The Neumann gap of a polyomino of 26 squares

· A B C D · ·
· · · E F G H
· I J K L M N
· · O · P Q ·
R S T · U V W
X · Y · · Z ·

With ∂ψ/∂n = 0 on the boundary of these 26 unit squares, the continuum −∇² has λ₁ = 0. Bound λ₂. Where is its eigenfunction steepest?

Bounds are rounded outwards (lower ones down, upper ones up). Widths come from the printed bounds.

Let m be the mean of ψ on a square. Over adjacent pairs, Σ(m − m′)² ≤ ∫|∇ψ|², and the variance within the squares is at most ∫|∇ψ|²/π². Adding the variances between and within them gives 1/λ₂ ≤ 1/a + 1/π², where a is the gap of the squares' graph Laplacian.

Dropping DF, FL, GM, HN, PQ and UV leaves a tree. Join every pair of squares by its path. By Cauchy–Schwarz, 26/a is at most the largest total length of the paths through one link.

link | smaller side | sizes | each side's summed distances to it | total length
KL | LMNPQUVWZ | 9, 17 | 19, 49 | 9×17 + 17×19 + 9×49 = 917
JK | IJORSTXY | 8, 18 | 19, 50 | 8×18 + 18×19 + 8×50 = 886
EK | ABCDEFGH | 8, 18 | 14, 55 | 8×18 + 18×14 + 8×55 = 836
JO | ORSTXY | 6, 20 | 12, 69 | 6×20 + 20×12 + 6×69 = 774
LM | MNQVWZ | 6, 20 | 10, 69 | 6×20 + 20×10 + 6×69 = 734
OT | RSTXY | 5, 21 | 7, 89 | 5×21 + 21×7 + 5×89 = 697
MQ | QVWZ | 4, 22 | 5, 90 | 4×22 + 22×5 + 4×90 = 558
CE | ABCD | 4, 22 | 4, 79 | 4×22 + 22×4 + 4×79 = 492
ST | RSX | 3, 23 | 3, 111 | 3×23 + 23×3 + 3×111 = 471
QV | VWZ | 3, 23 | 2, 112 | 3×23 + 23×2 + 3×112 = 451
EF | FGH | 3, 23 | 3, 81 | 3×23 + 23×3 + 3×81 = 381
RS | RX | 2, 24 | 1, 134 | 2×24 + 24×1 + 2×134 = 340
FG | GH | 2, 24 | 1, 104 | 2×24 + 24×1 + 2×104 = 280
BC | AB | 2, 24 | 1, 102 | 2×24 + 24×1 + 2×102 = 276
LP | PU | 2, 24 | 1, 82 | 2×24 + 24×1 + 2×82 = 236
RX | X | 1, 25 | 0, 158 | 25 + 158 = 183
VW | W | 1, 25 | 0, 136 | 25 + 136 = 161
VZ | Z | 1, 25 | 0, 136 | 25 + 136 = 161
GH | H | 1, 25 | 0, 128 | 25 + 128 = 153
AB | A | 1, 25 | 0, 126 | 25 + 126 = 151
TY | Y | 1, 25 | 0, 116 | 25 + 116 = 141
PU | U | 1, 25 | 0, 106 | 25 + 106 = 131
CD | D | 1, 25 | 0, 104 | 25 + 104 = 129
MN | N | 1, 25 | 0, 98 | 25 + 98 = 123
IJ | I | 1, 25 | 0, 86 | 25 + 86 = 111

So a ≥ 26/917 and λ₂ ≥ 0.0282. The full Laplacian has the diagonal (1, 2, 3, 2, 3, 4, 3, 2, 1, 3, 3, 4, 4, 2, 2, 3, 3, 2, 2, 3, 2, 4, 1, 1, 1, 1). With 0.0544 taken off it, the pivots are 0.946, 0.888, 1.82, 1.40, 2.18, 2.34, 2.52, 1.55, 0.946, 1.89, 1.74, 2.41, 2.72, 0.614, 1.11, 2.14, 1.00, 1.95, 1.43, 1.13, 0.785, −1.74, 1.52, 0.187, 0.336, 0.0034. Only V's is negative, so a > 0.0544 and λ₂ ≥ 0.0541. From above, try a bilinear ψ with these corner values:

  ·  −6  −6  −6  −6  −6   ·   ·
  ·  −6  −6  −5  −5  −6  −8  −8
  ·   7   6   0  −4  −7  −8  −8
  ·   7   7   5  −5  −8  −8  −8
 23  22  16  14  −9  −9 −10 −10
 24  22  19  18  −9 −10 −10 −10
 24  24  19  19   · −11 −10   ·

Summed from A to Z, ∫|∇ψ|² = (0 + 4 + 6 + 4 + 94 + 28 + 16 + 0 + 4 + 166 + 354 + 60 + 4 + 0 + 510 + 60 + 16 + 16 + 144 + 88 + 4 + 4 + 0 + 16 + 4 + 4)/6 = 803/3, ∫ψ² = (1296 + 1192 + 1092 + 1192 + 484 + 1102 + 1900 + 2304 + 1642 + 808 + 204 + 1326 + 2164 + 2304 + 4224 + 2190 + 2764 + 18640 + 14112 + 10144 + 3082 + 3424 + 3600 + 19888 + 12658 + 3784)/36 = 29380/9 and ∫ψ = −5/2. Without its mean, ψ gives λ₂ ≤ 0.0821. On triangles of diameter h, Crouzeix–Raviart elements with Liu's correction, and conforming linear ones, give these lower and upper bounds:

h | edges | lower | upper | width/upper | time
1 | 177 | 0.0615 | 0.0826 | 26% | 10 ms
1/2 | 666 | 0.0668 | 0.0753 | 11% | 20 ms
1/4 | 2580 | 0.0691 | 0.0726 | 4.8% | 50 ms
1/8 | 10152 | 0.0701 | 0.0715 | 2.0% | 0.5 s (also bounding λ₃ to λ₆)

As the last mesh also gives λ₃ ≥ 0.193, the level is simple. An accurate trial state spends these percentages of its kinetic energy in each square, uncertified:

 · <1 <1 <1 <1  ·  ·
 ·  ·  ·  5  1  1 <1
 · <1 16 20  4  1 <1
 ·  · 27  ·  3  1  ·
 2  8  9  · <1  1 <1
 1  · <1  ·  · <1  ·

J, K and O take 63% of it, on 12% of the area.